A Landau-level droplet of seven spin-polarized fermions at L = 29 with Coulomb repulsion: bounds from smaller clusters

Seven spin-polarized fermions in the plane are restricted to one Landau level, with orbitals of angular momentum 0, 1, 2, … and total angular momentum L = 29, which leaves 21 states. A pair of relative angular momentum m (odd) has the energy V_m = (2m − 1)!!/(2m)!!, which is 1/r in the lowest level, scaled. Bound the least interaction energy E.

Bounds are rounded outwards (lower ones down, upper ones up), the certificate's constant down, and the first term of each S(x) up. Gaps come from the printed numbers.

The energy is Σ V_m n_m, where n_m ≥ 0 is the mean number of pairs with that m, so conditions on the n_m bound it from below. The m of the 21 pairs sum to 7/2 times the part of L that isn't in the centre of mass, so Σ m n_m ≤ 7·29/2 = 101.5, a mean m ≤ 29/6. The optimum, on the convex hull of V_m, is n₃ = 1.75 and n₅ = 19.25, with V₃ = 5/16 and V₅ = 63/256, so E ≥ 1.75·(5/16) + 19.25·(63/256) → 5.28.

The guiding-centre structure factor at wave number √x is a mean square. Averaged over directions, that says S(x) = 3.5 exp(x/2) + Σ n_m L_m(x) ≥ 0, with Laguerre's L_m. With the first term rounded up, that optimum has S(0.7) ≈ 4.97 + 1.75·(−0.422) + 19.25·(−0.573) ≈ −6.8. Imposing it at 19 points up to x = 5 gives 6.16, at n₁ ≈ 2.67, n₃ ≈ 11.47, n₉ ≈ 5.52 and n₁₁ ≈ 1.34 (rounded afterwards). The rounded certificate is V_m ≥ 0.4843 − 0.0308 m + 0.115 L_m(0.7) + 0.0589 L_m(0.8) for m = 1, 3, …, 29, so E ≥ 21·0.4843 − 0.0308·101.5 − 0.115·4.97 − 0.0589·5.23 ≥ 6.16.

Clusters give another bound. Let e_k(M) be the least energy of k particles with angular momentum M. Any k of the seven have the same energy per pair as the whole, and a mean internal M ≤ 29(k − 1)/6, so the lower convex hull of e_k over all M ≤ 29 bounds that energy. Only M near the mean are listed, but the hull also takes in the others, bounded by diagonalization or by the hull for k − 1.
k = 3, mean M ≤ 29/3: for M = 5 to 14, e₃ ≥ 1.1916, 1.0056, 1.0056, 0.9651, 0.8085, 0.8085, 0.7785, 0.6986, 0.6986, 0.6823. The hull rests on M = 9 and 12, so E ≥ (21/3)·[(7/9)·0.8085 + (2/9)·0.6986] ≥ 5.48.
k = 4, mean M ≤ 29/2: for M = 10 to 19, e₄ ≥ 2.0142, 2.0142, 1.9015, 1.8523, 1.6933, 1.6933, 1.6519, 1.6131, 1.4733, 1.4733. The hull rests on M = 14 and 18, so E ≥ (21/6)·[(7/8)·1.6933 + (1/8)·1.4733] ≥ 5.83.
k = 5, mean M ≤ 58/3: for M = 15 to 24, e₅ ≥ 3.2933, 3.2933, 3.1941, 3.0363, 3.0052, 2.8624, 2.8624, 2.7417, 2.7221, 2.6774. The hull rests on M = 15 and 20, so E ≥ (21/10)·[(2/15)·3.2933 + (13/15)·2.8624] ≥ 6.13.
k = 6, mean M ≤ 145/6: for M = 20 to 29, e₆ ≥ 4.9551, 4.8118, 4.8118, 4.6893, 4.576, 4.4249, 4.4093, 4.2807, 4.2807, 4.1642. The hull rests on M = 21 and 25, so E ≥ (21/15)·[(5/24)·4.8118 + (19/24)·4.4249] ≥ 6.30.

From above, the best single configuration, in the orbitals 1, 2, 3, 4, 5, 6, 8, has n₁, n₃, …, n₁₅ ≈ 5.90, 4.35, 4.07, 3.15, 2.02, 1.10, 0.42, 0 and, from all its unrounded n_m, E ≤ 6.60. Diagonalization gives 5.76, 4.23, 4.29, 3.18, 2.00, 1.10, 0.42, 0.01 and E ≤ 6.55, with one unit of L in the centre of mass.
bound | largest matrix | E ≥ | gap/6.55 | time
pairs | 1 | 5.28 | 19% | –
pairs and S(x) | 1 | 6.16 | 6.0% | 7 ms
k = 3 | 16 | 5.48 | 16% | 10 ms
k = 4 | 64 | 5.83 | 11% | 20 ms
k = 5 | 141 | 6.13 | 6.4% | 30 ms
k = 6 | 90 | 6.30 | 3.8% | 20 ms

For L = 26 to 31, the best of these methods, rerun at each L, put E in [6.64, 6.83], [6.53, 6.69], [6.42, 6.55], [6.30, 6.55], [6.19, 6.44], [6.10, 6.29].